Free energy of the three-state Potts antiferromagnet on a two-dimensional net with coordination 4 and 6

The infinite net has sites A, B and C in each cell (x,y). The bonds are A–A(0,1), A–B, A–C(−1,0), B–B(0,1), B–C, B–C(0,−1), B–C(0,1), C–C(0,1) and their translates, where a bare letter means cell 0. Each site has one of the colours a, b, c, and δᵢⱼ is 1 for equal colours and 0 otherwise. The Boltzmann weight has a factor (2/5)^δᵢⱼ for each bond. Z sums these weights on a box of N sites with free boundaries. Bound p = lim (ln Z)/N, which is −βf per site.

Bounds are rounded outwards (lower ones down, upper ones up). Gaps and percentages come from the printed numbers.

Label sublattices by y mod 2, and give the states a, b, c independent probabilities (14/23, 7/23, 2/23) on A₀; (1/11, 3/11, 7/11) on A₁; (1/10, 3/10, 3/5) on B₀ and C₀; (13/22, 7/22, 1/11) on B₁ and C₁. By Gibbs–Bogoliubov, p is at least any state's entropy plus its mean log weight, here 0.8865 + 0.6307 ln(2/5), so p ≥ 0.3085.

Order the sites by y, then x, then letter, and write the weight as a product of one factor W per site, which depends on that site and on a few earlier ones, its shield. Summing over the last site turns its W into a number R(shield), and so on backwards, so each site multiplies Z by between min R and max R. Moving a positive factor from some sites in one W to their translates in another leaves p unchanged, and can make R more even. Each site is numbered 0, and its shield 1, 2, … is the first k of its list, but always includes those before the semicolon, with which it interacts.
A: C(−1,0), A(0,−1); B(0,−1), C(0,−1), B(−1,0), A(1,−1), B(1,−1), C(1,−1)
B: A, C(0,−1), B(0,−1); A(1,−1), B(1,−1), C(1,−1), B(−1,0), C(−1,0)
C: B, C(0,−1), B(0,−1); A(1,−1), B(1,−1), C(1,−1), A, B(−1,0)
Shield states are listed up to permuting the colours.

With nothing moved, only the sites that interact with site 0 matter.
A: W = (2/5)^(δ₀₁ + δ₀₂), so R(aa) = 4/25 + 2 = 54/25, R(ab) = 2×2/5 + 1 = 9/5.
B: W = (2/5)^(δ₀₁ + δ₀₂ + δ₀₃), so R(aaa) = 8/125 + 2 = 258/125, R(aab) = R(aba) = R(abb) = 4/25 + 2/5 + 1 = 39/25, R(abc) = 3×2/5 = 6/5.
C: W = (2/5)^(δ₀₁ + δ₀₂ + δ₀₃), so R(aaa) = 8/125 + 2 = 258/125, R(aab) = R(aba) = R(abb) = 4/25 + 2/5 + 1 = 39/25, R(abc) = 3×2/5 = 6/5.
Hence 9/5 × 6/5 × 6/5 ≤ e^(3p) ≤ 54/25 × 258/125 × 258/125, and 0.317 ≤ p ≤ 0.740.

At k = 2, move factors from 2,3 of B to 0,1 of C; 1,2 of C to 0,2 of B; 1,3 of C to 0,3 of B and 2,3 of C to 0,1 of C.
A: W = (2/5)^(δ₀₁ + δ₀₂), so R(aa) = 4/25 + 2 = 54/25, R(ab) = 2×2/5 + 1 = 9/5.
B: W = (2/5)^(δ₀₁ + δ₀₂ + δ₀₃) · (4/5)^δ₂₃ · (9/8)^(δ₀₂ + δ₀₃), so R(aaa) = 0.065 + 2×0.800 = 1.665, R(aab) = R(aba) = 0.180 + 0.450 + 1 = 1.630, R(abb) = 0.320 + 0.162 + 0.800 = 1.282, R(abc) = 0.400 + 2×0.450 = 1.300.
C: W = (2/5)^(δ₀₁ + δ₀₂ + δ₀₃) · (5/4)^δ₀₁ · (8/9)^(δ₁₂ + δ₁₃) · (6/5)^(δ₀₁ − δ₂₃), so R(aaa) = 0.0632 + 2×0.6584 = 1.380, R(aab) = R(aba) = 0.213 + 0.356 + 0.889 = 1.458, R(abb) = 0.5000 + 0.1333 + 0.8333 ≈ 1.467, R(abc) = 0.600 + 2×0.400 = 1.400.
Hence, rounding outwards, 9/5 × 1.282 × 1.380 ≤ e^(3p) ≤ 54/25 × 1.665 × 1.467, and 0.386 ≤ p ≤ 0.555.

At k = 4, move factors from 1,2 of A to 0,4 of C; 1,2 of B to 0,4 of A; 1,3 of B to 0,3 of A; 2,3 of B to 0,1 of C; 1,2 of C to 0,2 of B; 1,3 of C to 0,3 of B and 2,3 of C to 0,1 of C.
A: W = (2/5)^(δ₀₁ + δ₀₂) · (7/8)^δ₁₂ · (7/6)^(δ₀₃ + δ₀₄), so R(aaaa) = 1.941, R(aaab) = R(aaba) = 2.059, R(aabb) = 0.140 + 1.191 + 0.875 = 2.206, R(aabc) = 2.182, R(abaa) = R(abbb) = 1.944, R(abab) = R(abba) = 2×0.4667 + 1 ≈ 1.933, R(abcc) = 2.161, and otherwise R = 2.033.
B: W = (2/5)^(δ₀₁ + δ₀₂ + δ₀₃) · (6/7)^(δ₁₂ + δ₁₃ + δ₂₃) · (9/8)^(δ₀₂ + δ₀₃), so R(aaaa) = R(aaab) = 0.0510 + 2×0.6297 ≈ 1.310, R(abba) = R(abbb) = R(abbc) = 0.343 + 0.174 + 0.857 = 1.374, R(abca) = R(abcb) = R(abcc) = 0.400 + 2×0.450 = 1.300, and otherwise R = 1.397.
C: W = (2/5)^(δ₀₁ + δ₀₂ + δ₀₃) · (8/7)^δ₀₄ · (7/6)^δ₀₁ · (8/9)^(δ₁₂ + δ₁₃) · (13/11)^(δ₀₁ − δ₂₃), so R(aaaa) = 0.067 + 2×0.669 = 1.405, R(aaab) = 1.492, R(aaba) = R(abaa) = 1.469, R(aabb) = R(abab) = 1.491, R(aabc) = R(abac) = 1.568, R(abba) = 1.515, R(abbb) = 1.468, R(abbc) = 0.467 + 0.135 + 0.967 = 1.569, R(abca) = 1.430, R(abcb) = R(abcc) = 1.409.
Hence, rounding outwards, 1.933 × 1.300 × 1.404 ≤ e^(3p) ≤ 2.206 × 1.398 × 1.570, and 0.420 ≤ p ≤ 0.526.

Next, arbitrary moved factors are optimized for each side separately, the lower one by a local search. The upper bound is then the Markov entropy decomposition, which replaces the entropy per site by that of a site given its shield. Gaps are relative to Δ = p − 0.2841, the gain over uniformly random states, which is 0.191 at the midpoint of the best bounds.
k | shield states | p ≥ | p ≤ | gap/Δ | time
2 | 12 | 0.404 | 0.543 | 73% | 0.08 s
3 | 15 | 0.421 | 0.543 | 64% | 0.07 s
4 | 42 | 0.446 | 0.495 | 26% | 0.1 s
5 | 123 | 0.461 | 0.489 | 15% | 0.2 s
6 | 366 | 0.462 | 0.484 | 12% | 0.3 s
7 | 1,095 | 0.4715 | 0.4796 | 4.2% | 1 s
8 | 3,282 | 0.4731 | 0.4775 | 2.3% | 20 s

Adding B(1,−1) for A, B(−1,0) for B and A for C at k = 7 divides the gap by 2.7, while adding B(0,−1) for A at k = 3 removes 12% of it. The Bethe approximation, 0.5036, lies 14% of Δ above the best upper bound. At k = 6, the upper bound is 0.740 with nothing moved, no better with one-site factors, 0.492 with pairs and 0.484 with triples, as with all factors.

The local distribution that attains the k = 8 upper bound has, uncertified, ⟨δᵢⱼ⟩ = 0.189, against 0.237 in the product state. With the weight (2/5)^(δᵢⱼ) changed to w^(δᵢⱼ), w = 4/11 gives p ≤ 0.4310 and w = 11/25 gives p ≤ 0.5269. As p is convex in ln w, with slope (8/3)⟨δᵢⱼ⟩, chords to p ≥ 0.4731 prove 0.165 ≤ ⟨δᵢⱼ⟩ ≤ 0.212, averaged over bonds. For the entropy s = p − (8/3)⟨δᵢⱼ⟩ ln(2/5) that means 0.87 ≤ s ≤ 1.00, out of ln 3 = 1.099.